Stretching zero-point energy of tetrachlorosilane

Consider the 4 bonds of tetrachlorosilane (SMILES Cl[Si](Cl)(Cl)Cl), leaving out all other motion: 1, 2, 3 and 4 are Si–Cl (2.049 Å, a = 1.54 Å⁻¹). With Δrᵢ a bond's extension and aᵢ its Morse parameter, let xᵢ = aᵢΔrᵢ ∈ ℝ, pᵢ = −i∂/∂xᵢ and yᵢ = 1 − exp(−xᵢ). Wilson's kinetic matrix and B3LYP/def2-SVP force constants, rounded and without couplings under 0.4%, give symmetric matrices g and f. In cm⁻¹, H = p·gp + y·fy, with

p·gp = 2.57(p₁² + p₂² + p₃² + p₄²) − 0.95(p₁p₂ + p₁p₃ + p₁p₄ + p₂p₃ + p₂p₄ + p₃p₄),
y·fy = 32900(y₁² + y₂² + y₃² + y₄²) + 2700(y₁y₂ + y₁y₃ + y₁y₄ + y₂y₃ + y₂y₄ + y₃y₄).

Bound its lowest eigenvalue E. All claims are about this model, not about experiment.

Bounds, including any figure marked "at least" or "at most", are rounded outwards (lower ones down, upper ones up); within lower bounds, ε and d·η/2 are rounded up, and the bonds' energies down, while the full N is shrunk slightly. The percentages below come from the printed numbers.

Uncoupled, each bond would be a Morse oscillator with energy √(gᵢᵢfᵢᵢ) − gᵢᵢ/4, in all 4·290.137 = 1160.548. Since |2gᵢⱼpᵢpⱼ| ≤ ε(gᵢᵢpᵢ² + gⱼⱼpⱼ²) for ε = |gᵢⱼ|/√(gᵢᵢgⱼⱼ), and likewise for f, paying for the cross terms leaves the shares (0.445, 0.445, 0.445, 0.445) of the gᵢᵢ and (0.874, 0.874, 0.874, 0.874) of the fᵢᵢ. So E ≥ 4·181.05 = 724.2, and with one quantum in bond 1 the next level is at least 1084.6.

Completing a square with any vector field F(x) gives p·gp ≥ div F − F·g⁻¹F. Take F = N(y − η) for a matrix N with diagonal d, so that div F = Σdᵢ(1 − yᵢ), and put η = f⁻¹d/2. What remains is a quadratic form, and

E ≥ tr N − d·η/2 whenever f − Nᵀg⁻¹N ⪰ 0.

For N = diag(205.6, 205.6, 205.6, 205.6) that matrix has the pivots 13300, 11800, 8870, 126, and E ≥ 822.4 − 1.15. The choice N = √(gf) makes the matrix vanish. Its trace is half the sum of the harmonic frequencies 411.4, 619.9, 619.9, 619.9, which before their rounding is at least 1135.542. It has d = (283.89, 283.89, 283.89, 283.89) and η = (0.00384, 0.00384, 0.00384, 0.00384), whose unrounded values give d·η/2 ≤ 2.182. A rounded version that passes the test exactly is N = [283.88, −26.07, −26.07, −26.07; −26.07, 283.88, −26.07, −26.07; −26.07, −26.07, 283.88, −26.07; −26.07, −26.07, −26.07, 283.88], which gives 1133.339.

From above, take the product of exp(−bᵢ(1 − mᵢ)xᵢ + bᵢyᵢ), with b = (113.1, 113.1, 113.1, 113.1) and means ⟨y⟩ = m = (0.00393, 0.00393, 0.00393, 0.00393). Its energy is 579.05 (kinetic) + 579.50 (variances) + 2.28 (m·fm). Ritz's method multiplies it by polynomials in y. Each distance below is to the best opposite bound, 1133.360 or 1133.409, relative to the anharmonic correction 2.182.

method | bound | distance | time
N diagonal | ≥ 821.25 | 14300% | 20 ms
N full (16 entries) | ≥ 1133.360 | 2.2% | 4 ms
degree 0 (1 function) | ≤ 1160.9 | 1260% | 30 ms
degree 2 (15 functions) | ≤ 1135.3 | 89% | 30 ms
degree 4 (70 functions) | ≤ 1133.55 | 8.7% | 30 ms
degree 6 (210 functions) | ≤ 1133.420 | 2.7% | 60 ms
degree 8 (495 functions) | ≤ 1133.409 | 2.2% | 50 ms

Temple's inequality cannot start, since 1084.6 is 48.8 below the trial energy. So 1133.360 ≤ E ≤ 1133.409 for tetrachlorosilane, and the uncoupled value is too high by at least 27.

Relative to the diagonal, bonds 1 and 2 are coupled by −0.185 in g and 0.041 in f, and their y's have correlation −0.121 in the Ritz state. Ignoring it in every pair costs at most 320 from below (N diagonal) and at most 28 from above (a product).

Gaps and ratios use the printed bounds unless stated. Intermediate decimals and uncertified values are each rounded from full precision. The final lower bound is that of the full N, kept to eight decimals. The rounded N that is printed proves less.